Rotating before bounding: eight Majorana fermions with eight couplings

The γᵢ are Hermitian, with γᵢγⱼ + γⱼγᵢ = 2δᵢⱼ, and act on 16 states, of both fermion parities. A string is a Hermitian product such as iγ₁γ₂, and squares to 1. Enclose the lowest eigenvalue E₀ of
  (a) H = 3iγ₃γ₆ + iγ₃γ₈ − 2γ₁γ₂γ₅γ₈ + γ₁γ₃γ₄γ₅ − 2γ₁γ₃γ₇γ₈ − γ₁γ₄γ₇γ₈ − 2γ₂γ₃γ₆γ₈ − 3γ₃γ₅γ₆γ₈
  (b) H = −iγ₃γ₆ + iγ₃γ₈ − γ₁γ₂γ₅γ₈ + γ₁γ₃γ₄γ₅ + γ₁γ₃γ₇γ₈ − γ₁γ₄γ₇γ₈ − γ₂γ₃γ₆γ₈ + γ₃γ₅γ₆γ₈

Bounds, including intermediate ones, are rounded outwards (lower ones down, upper ones up). Percentages come from the rounded numbers as printed.

(a) A sum Σ aP of mutually anticommuting strings squares to Σ a², so it is at least −√(Σ a²). Splitting the terms into such groups,
  3iγ₃γ₆ − 2γ₁γ₃γ₇γ₈ ≥ −√(9 + 4) = −√13
  iγ₃γ₈ − 2γ₁γ₂γ₅γ₈ ≥ −√(1 + 4) = −√5
  −2γ₂γ₃γ₆γ₈ − 3γ₃γ₅γ₆γ₈ − γ₁γ₄γ₇γ₈ ≥ −√(4 + 9 + 1) = −√14
  γ₁γ₃γ₄γ₅ ≥ −1
and E₀ ≥ −1 − √5 − √13 − √14 ≥ −10.5833.

A unitary U = exp(iθG/2) keeps the spectrum but changes this bound, so G and θ can be chosen to improve it. A string P that anticommutes with G becomes U†PU = cP + i·sPG, where c = cos θ and s = sin θ. G = γ₁γ₆γ₇γ₈ with c = 0.6, s = 0.8 sends
  3iγ₃γ₆ → (9i/5)γ₃γ₆ − 2.4γ₁γ₃γ₇γ₈, iγ₃γ₈ → (3i/5)γ₃γ₈ − 0.8γ₁γ₃γ₆γ₇, γ₁γ₃γ₄γ₅ → 0.6γ₁γ₃γ₄γ₅ − (4i/5)γ₃γ₄γ₅γ₆γ₇γ₈, −2γ₁γ₃γ₇γ₈ → −1.2γ₁γ₃γ₇γ₈ − (8i/5)γ₃γ₆, −γ₁γ₄γ₇γ₈ → −0.6γ₁γ₄γ₇γ₈ − (4i/5)γ₄γ₆
and gives H′ = (i/5)γ₃γ₆ − 3.6γ₁γ₃γ₇γ₈ + (3i/5)γ₃γ₈ − 0.8γ₁γ₃γ₆γ₇ − 2γ₁γ₂γ₅γ₈ + 0.6γ₁γ₃γ₄γ₅ − (4i/5)γ₃γ₄γ₅γ₆γ₇γ₈ − 0.6γ₁γ₄γ₇γ₈ − (4i/5)γ₄γ₆ − 2γ₂γ₃γ₆γ₈ − 3γ₃γ₅γ₆γ₈.

Grouping again,
  0.6γ₁γ₃γ₄γ₅ + (i/5)γ₃γ₆ ≥ −0.633
  −(4i/5)γ₄γ₆ − 2γ₂γ₃γ₆γ₈ − 3γ₃γ₅γ₆γ₈ − 0.6γ₁γ₄γ₇γ₈ ≥ −3.742
  −0.8γ₁γ₃γ₆γ₇ − 3.6γ₁γ₃γ₇γ₈ − (4i/5)γ₃γ₄γ₅γ₆γ₇γ₈ ≥ −3.774
  (3i/5)γ₃γ₈ − 2γ₁γ₂γ₅γ₈ ≥ −2.089
so E₀ ≥ −10.238.

For an upper bound, use the original H and start from the state with γ₁γ₃γ₄γ₅ = −1, γ₁γ₂γ₅γ₈ = γ₃γ₅γ₆γ₈ = γ₁γ₃γ₇γ₈ = 1. Apply U in turn for
  G = γ₁γ₄γ₅γ₆, c₁ = 21/29, s₁ = −20/29
  G = iγ₂γ₅, c₂ = 15/17, s₂ = 8/17
  G = γ₁γ₂γ₃γ₅, c₃ = 40/41, s₃ = 9/41
  G = iγ₁γ₃γ₄γ₅γ₆γ₇, c₄ = 40/41, s₄ = 9/41
Only products of the fixed strings have nonzero means in the starting state, so ⟨iγ₃γ₆⟩ = s₁c₃ = −800/1189, ⟨iγ₃γ₈⟩ = −s₃c₄ = −360/1681, ⟨γ₁γ₂γ₅γ₈⟩ = c₃ = 40/41, ⟨γ₁γ₃γ₄γ₅⟩ = −c₁c₂c₃ = −12600/20213, ⟨γ₁γ₃γ₇γ₈⟩ = c₁c₄ = 840/1189, ⟨γ₁γ₄γ₇γ₈⟩ = c₂s₄ = 135/697, ⟨γ₂γ₃γ₆γ₈⟩ = s₂ = 8/17, ⟨γ₃γ₅γ₆γ₈⟩ = c₂c₄ = 600/697. This gives ⟨H⟩ = 3·(−800/1189) − 360/1681 − 2·(40/41) − 12600/20213 − 2·(840/1189) − 135/697 − 2·(8/17) − 3·(600/697) ≤ −9.9375.

Hence −10.238 ≤ E₀ ≤ −9.9375, a gap of 3.0% of the trial energy's depth below the spectrum's mean (at 0). Numerically (uncertified) E₀ ≈ −9.9802, so the lower bound has 86% of the slack.

(b) Grouping the terms,
  γ₁γ₃γ₄γ₅ − iγ₃γ₆ + iγ₃γ₈ ≥ −√(1 + 1 + 1) = −√3
  −γ₂γ₃γ₆γ₈ + γ₃γ₅γ₆γ₈ − γ₁γ₄γ₇γ₈ ≥ −√(1 + 1 + 1) = −√3
  −γ₁γ₂γ₅γ₈ + γ₁γ₃γ₇γ₈ ≥ −2 (term by term)
and E₀ ≥ −2 − 2√3 ≥ −5.4642.

G = γ₁γ₆γ₇γ₈ with c = 0.6, s = 0.8 sends
  −iγ₃γ₆ → −(3i/5)γ₃γ₆ + 0.8γ₁γ₃γ₇γ₈, iγ₃γ₈ → (3i/5)γ₃γ₈ − 0.8γ₁γ₃γ₆γ₇, γ₁γ₃γ₄γ₅ → 0.6γ₁γ₃γ₄γ₅ − (4i/5)γ₃γ₄γ₅γ₆γ₇γ₈, γ₁γ₃γ₇γ₈ → 0.6γ₁γ₃γ₇γ₈ + (4i/5)γ₃γ₆, −γ₁γ₄γ₇γ₈ → −0.6γ₁γ₄γ₇γ₈ − (4i/5)γ₄γ₆
and gives H′ = (i/5)γ₃γ₆ + 1.4γ₁γ₃γ₇γ₈ + (3i/5)γ₃γ₈ − 0.8γ₁γ₃γ₆γ₇ − γ₁γ₂γ₅γ₈ + 0.6γ₁γ₃γ₄γ₅ − (4i/5)γ₃γ₄γ₅γ₆γ₇γ₈ − 0.6γ₁γ₄γ₇γ₈ − (4i/5)γ₄γ₆ − γ₂γ₃γ₆γ₈ + γ₃γ₅γ₆γ₈.
G = iγ₁γ₂γ₄γ₅γ₆γ₈ with c = 0.96, s = −0.28 sends
  (i/5)γ₃γ₆ → (24i/125)γ₃γ₆ + (7i/125)γ₁γ₂γ₃γ₄γ₅γ₈, (3i/5)γ₃γ₈ → (72i/125)γ₃γ₈ − (21i/125)γ₁γ₂γ₃γ₄γ₅γ₆, 0.6γ₁γ₃γ₄γ₅ → 0.576γ₁γ₃γ₄γ₅ − 0.168γ₂γ₃γ₆γ₈, −0.6γ₁γ₄γ₇γ₈ → −0.576γ₁γ₄γ₇γ₈ − 0.168γ₂γ₅γ₆γ₇, −γ₂γ₃γ₆γ₈ → −0.96γ₂γ₃γ₆γ₈ − 0.28γ₁γ₃γ₄γ₅, γ₃γ₅γ₆γ₈ → 0.96γ₃γ₅γ₆γ₈ + 0.28γ₁γ₂γ₃γ₄
and gives H″ = (24i/125)γ₃γ₆ + (7i/125)γ₁γ₂γ₃γ₄γ₅γ₈ + 1.4γ₁γ₃γ₇γ₈ + (72i/125)γ₃γ₈ − (21i/125)γ₁γ₂γ₃γ₄γ₅γ₆ − 0.8γ₁γ₃γ₆γ₇ − γ₁γ₂γ₅γ₈ + 0.296γ₁γ₃γ₄γ₅ − 1.128γ₂γ₃γ₆γ₈ − (4i/5)γ₃γ₄γ₅γ₆γ₇γ₈ − 0.576γ₁γ₄γ₇γ₈ − 0.168γ₂γ₅γ₆γ₇ − (4i/5)γ₄γ₆ + 0.96γ₃γ₅γ₆γ₈ + 0.28γ₁γ₂γ₃γ₄.

Grouping again,
  0.28γ₁γ₂γ₃γ₄ + 0.296γ₁γ₃γ₄γ₅ + (24i/125)γ₃γ₆ − 0.168γ₂γ₅γ₆γ₇ ≥ −0.481
  −(4i/5)γ₄γ₆ + (7i/125)γ₁γ₂γ₃γ₄γ₅γ₈ − 1.128γ₂γ₃γ₆γ₈ + 0.96γ₃γ₅γ₆γ₈ − 0.576γ₁γ₄γ₇γ₈ ≥ −1.781
  −(21i/125)γ₁γ₂γ₃γ₄γ₅γ₆ + (72i/125)γ₃γ₈ − γ₁γ₂γ₅γ₈ ≥ −1.167
  −0.8γ₁γ₃γ₆γ₇ + 1.4γ₁γ₃γ₇γ₈ − (4i/5)γ₃γ₄γ₅γ₆γ₇γ₈ ≥ −1.8
so E₀ ≥ −5.229.

For an upper bound, use the original H and start from the state with γ₁γ₃γ₄γ₅ = γ₃γ₅γ₆γ₈ = γ₁γ₃γ₇γ₈ = −1, γ₁γ₂γ₅γ₈ = 1. Apply U in turn for
  G = iγ₃γ₄, c₁ = 15/17, s₁ = −8/17
  G = γ₁γ₄γ₅γ₆, c₂ = 15/17, s₂ = 8/17
  G = iγ₂γ₅, c₃ = 15/17, s₃ = −8/17
  G = γ₁γ₂γ₃γ₅, c₄ = 12/13, s₄ = 5/13
Then ⟨iγ₃γ₆⟩ = s₂c₄ = 96/221, ⟨iγ₃γ₈⟩ = −s₄ = −5/13, ⟨γ₁γ₂γ₅γ₈⟩ = c₄ = 12/13, ⟨γ₁γ₃γ₄γ₅⟩ = −c₂c₃c₄ = −2700/3757, ⟨γ₁γ₃γ₇γ₈⟩ = −c₁c₂ = −225/289, ⟨γ₁γ₄γ₇γ₈⟩ = −s₁c₄ = 96/221, ⟨γ₂γ₃γ₆γ₈⟩ = −c₁s₃ = 120/289, ⟨γ₃γ₅γ₆γ₈⟩ = −c₁c₃ = −225/289. This gives ⟨H⟩ = −96/221 − 5/13 − 12/13 − 2700/3757 − 225/289 − 96/221 − 120/289 − 225/289 ≤ −4.8674.

Hence −5.229 ≤ E₀ ≤ −4.8674, a gap of 7.4% of the trial energy's depth below the spectrum's mean (at 0). Numerically E₀ ≈ −4.9310, so the lower bound has 82% of the slack.